Quenched free energy of a disordered Ising ladder

Ising spins ± sit on an infinite two-leg ladder. A step adds a rung, with weight u if its spins are equal or v if not, times x and y for equal spins along the first and second leg. Steps are independently of type A with (u, v) = (1, 5), B with (u, v) = (5, 1) or C with (u, v) = (1, 1), equally likely, and x = 2 and y = 2 throughout. Bound γ = lim ⟨ln Z⟩/N = −βf per step.

Bounds are rounded outwards (lower ones down, upper ones up), as are the least and greatest ratios below. Gaps come from the printed numbers.

The state is the last rung, parallel or opposite. From the old state (row) to the new (column), the transfer matrices are A = [5 20; 4 25], B = [25 4; 20 5] and C = [5 4; 4 5].

By Jensen, averaging Z itself bounds γ from above: (1/3)A + (1/3)B + (1/3)C = [35 28; 28 35]/3 has the characteristic polynomial 3λ² − 70λ + 147 and top eigenvalue 21, so γ ≤ 3.0446. Multiplying each type's matrix by some c > 0 only adds ⟨ln c⟩ to γ, but can improve this annealed bound (Morita). Annealing shifts the types' frequencies to 0.42857, 0.42857 and 0.14286, and c = (1, 1, 3) counters that. It gives [15 12; 12 15], with eigenvalue 27, and subtracting (1/3) ln 3 leaves γ ≤ 2.9297. Such weights on runs of 2 and 3 steps give 2.9290924 and 2.9290888. From below, ln Z is convex in the entries' logarithms, so each entry may be replaced by its geometric mean: [8.5499 6.8399; 6.8399 8.5499] has eigenvalue 15.3898, and γ ≥ 2.7337.

End the product of matrices with the column e = (1, 1), which doesn't change γ. A step M after the k steps W multiplies Z by a weighted mean of the ratios of WMe's components to We's, whatever came earlier. So the mean logarithms of the least and greatest ratio bound γ.
k = 0: Ae = (25, 29): 25 to 29; Be = (29, 25): 25 to 29; Ce = (9, 9): 9. So (2/3) ln 25 + (1/3) ln 9 ≤ γ ≤ (2/3) ln 29 + (1/3) ln 9, or 2.878 ≤ γ ≤ 2.978.
k = 1: AAe = (705, 825): 141/5 to 825/29; ABe = (645, 741): 741/29 to 129/5; ACe = (225, 261): 9; BAe = (741, 645): 741/29 to 129/5; BBe = (825, 705): 141/5 to 825/29; BCe = (261, 225): 9; CAe = (241, 245): 241/9 to 245/9; CBe = (245, 241): 241/9 to 245/9; CCe = (81, 81): 9. So 2.9252 ≤ γ ≤ 2.9330.
k = 2: AAAe = (20025, 23445): 1335/47 to 1563/55; AABe = (18045, 21105): 1407/55 to 1203/47; AACe = (6345, 7425): 9; ABAe = (16605, 19089): 1107/43 to 25.762; ABBe = (18225, 20925): 28.238 to 1215/43; ABCe = (5805, 6669): 9; ACAe = (6105, 7089): 407/15 to 2363/87; ACBe = (6045, 7005): 2335/87 to 403/15; ACCe = (2025, 2349): 9; BAAe = (20925, 18225): 28.238 to 1215/43; BABe = (19089, 16605): 1107/43 to 25.762; BACe = (6669, 5805): 9; BBAe = (21105, 18045): 1407/55 to 1203/47; BBBe = (23445, 20025): 1335/47 to 1563/55; BBCe = (7425, 6345): 9; BCAe = (7005, 6045): 2335/87 to 403/15; BCBe = (7089, 6105): 407/15 to 2363/87; BCCe = (2349, 2025): 9; CAAe = (6825, 6945): 28.319 to 1389/49; CABe = (6189, 6285): 1257/49 to 25.681; CACe = (2169, 2205): 9; CBAe = (6285, 6189): 1257/49 to 25.681; CBBe = (6945, 6825): 28.319 to 1389/49; CBCe = (2205, 2169): 9; CCAe = (2185, 2189): 2185/81 to 2189/81; CCBe = (2189, 2185): 2185/81 to 2189/81; CCCe = (729, 729): 9. The unrounded ratios give 2.92878 ≤ γ ≤ 2.92940.

Gaps are relative to the plain annealed bound's excess over the last row's midpoint, 0.116.
k | sequences | γ ≥ | γ ≤ | gap | time
2 | 27 | 2.92878 | 2.92940 | 0.53% | <0.01 s
3 | 81 | 2.929064 | 2.929113 | 0.042% | <0.01 s
4 | 243 | 2.9290869 | 2.9290907 | 0.0033% | <0.01 s
5 | 729 | 2.92908862 | 2.92908892 | 0.00026% | <0.01 s

The periodic chain ABC = [3105 2700; 3564 3105] grows at 2.9111 per step, below γ. Long pure stretches, with eigenvalues 15 + 6√5, 15 + 6√5 and 9, give 2.9637, above γ.